Handy–Bessis bounds for a superconducting island with Josephson energy −8 sin φ + 25 cos 3φ

A superconducting island has H = 4n² + V in units of its charging energy e²/2C, with V = −8 sin φ + 25 cos 3φ. The phase φ has period 2π, and n = −i d/dφ counts Cooper pairs, with no cut-off. V has a local minimum of −32.0 at φ ≈ 1.06; a local minimum of −25.1 at φ ≈ 3.11; a local minimum of −18.1 at φ ≈ −1.03; a local maximum of 18.1 at φ ≈ 2.11; a local maximum of 25.1 at φ ≈ −0.0356; a local maximum of 32.0 at φ ≈ −2.08. Bound the lowest level, E₀.

Bounds, including derived ones, are rounded outwards (lower ones down, upper ones up). Widths come from the printed numbers.

The lowest state has no node, so cₜ = ∫ψ cos tφ dφ and sₜ = ∫ψ sin tφ dφ are the moments of a positive measure. For a test function h, (H − E)h = R with
  R = −4h″ + (−8 sin φ + 25 cos 3φ − E)h.
At E = E₀, ∫Rψ dφ = 0. Taking h = cos tφ and sin tφ gives
  12.5cₜ₊₃ + [4t² − E]cₜ + 12.5cₜ₋₃ − 4sₜ₊₁ + 4sₜ₋₁ = 0
  4cₜ₊₁ − 4cₜ₋₁ + 12.5sₜ₊₃ + [4t² − E]sₜ + 12.5sₜ₋₃ = 0
With c₀ = 1, in terms of E, c₁, s₁, c₂, s₂ and s₃,
  c₃ = 0.04E + 0.32s₁
  s₄ = 0.32 − 0.32s₁ + 0.08Es₁ − 0.32c₂ + s₂
  c₄ = −0.32c₁ + 0.08Ec₁ − c₂ + 0.32s₂
  s₅ = (−8E + 200c₁ + 561s₁ − 800s₂ + 50Es₂)/625
  c₅ = −c₁ − 0.32s₁ − 1.28c₂ + 0.08Ec₂ + 0.32s₃

Their Toeplitz matrix must be positive. Where that fails, some h has R > 0, which the integral above forbids at E₀. At E = −20,
  h = 3.1 − cos φ − 1.5 sin φ − cos 3φ
  h″ = cos φ + 1.5 sin φ + 9 cos 3φ
  R = 55.5 − 24 cos φ − 60.8 sin φ − 18.5 cos 2φ + 18.75 sin 2φ + 21.5 cos 3φ − 12.5 cos 4φ − 14.75 sin 4φ − 12.5 cos 6φ
R is positive, with minimum 1.2 at φ ≈ 1.08. As h > 0 too, the local energy E + R/h exceeds E, and E₀ > −20 (Barta).
The table has the best bounds found as more moments are used, each with an exactly checked h. Diagonalization guides the search for E. The interval's width is relative to the first excitation energy, E₁ − E₀ ≈ 6.44.

moments up to | matrix size | E₀ | width | seconds
harmonic 4 | 5 | [−30.1, 23.0] | 8.2 | 0.04
harmonic 6 | 7 | [−18.8, 3.7] | 3.5 | 0.04
harmonic 8 | 9 | [−15.9, −10.1] | 0.90 | 0.06
harmonic 10 | 11 | [−13.50, −12.5] | 0.16 | 0.08
harmonic 12 | 13 | [−13.09, −12.96] | 0.020 | 0.1
harmonic 14 | 15 | [−13.035, −13.021] | 0.0022 | 0.2
harmonic 16 | 17 | [−13.02847, −13.02756] | 1.4×10⁻⁴ | 0.2
harmonic 20 | 21 | [−13.0280178, −13.0280145] | 5.1×10⁻⁷ | 0.4
harmonic 24 | 25 | [−13.02801616, −13.02801614] | 3.1×10⁻⁹ | 0.9

Perturbation theory about the free island multiplies its lowest state by 1 + h₁ + h₂ + …, with
  h₁ = (72 sin φ − 25 cos 3φ)/36
  h₂ = (−5184 cos 2φ + 18000 sin 2φ − 4500 sin 4φ + 625 cos 6φ)/10368
Its energy term vanishes at orders 3 and 5. Its partial sums, of the terms as rounded, compare with the best bounds on E₀ as follows.

order | energy term | sum | (sum − nearer bound)/(E₁ − E₀)
0 and 1 | 0 | 0 | 2.0
2 | −1201/72 ≈ −16.68 | −16.68 | −0.57
4 | ≈ 4.98 | −11.70 | 0.21
6 | ≈ −9.27 | −20.97 | −1.2

Let E* be the lowest level for V = −8 sin φ + 12.5 cos 3φ. With test functions h,
  R = −4h″ + (−8 sin φ + 12.5 cos 3φ − E)h
  6.25cₜ₊₃ + [4t² − E]cₜ + 6.25cₜ₋₃ − 4sₜ₊₁ + 4sₜ₋₁ = 0
  4cₜ₊₁ − 4cₜ₋₁ + 6.25sₜ₊₃ + [4t² − E]sₜ + 6.25sₜ₋₃ = 0
  c₃ = 0.08E + 0.64s₁
  s₄ = 0.64 − 0.64s₁ + 0.16Es₁ − 0.64c₂ + s₂
  c₄ = −0.64c₁ + 0.16Ec₁ − c₂ + 0.64s₂
At E = −12,
  h = 3.4 − cos 3φ
  h″ = 9 cos 3φ
  R = 34.55 − 27.2 sin φ − 4 sin 2φ − 5.5 cos 3φ + 4 sin 4φ − 6.25 cos 6φ
R is positive, with minimum 2.7 at φ ≈ 1.11. Also h > 0, so E* > −12.
Moments up to harmonic 24 put E* in [−6.90645840, −6.90645839], and E* − E₀ in [6.12155774, 6.12155777].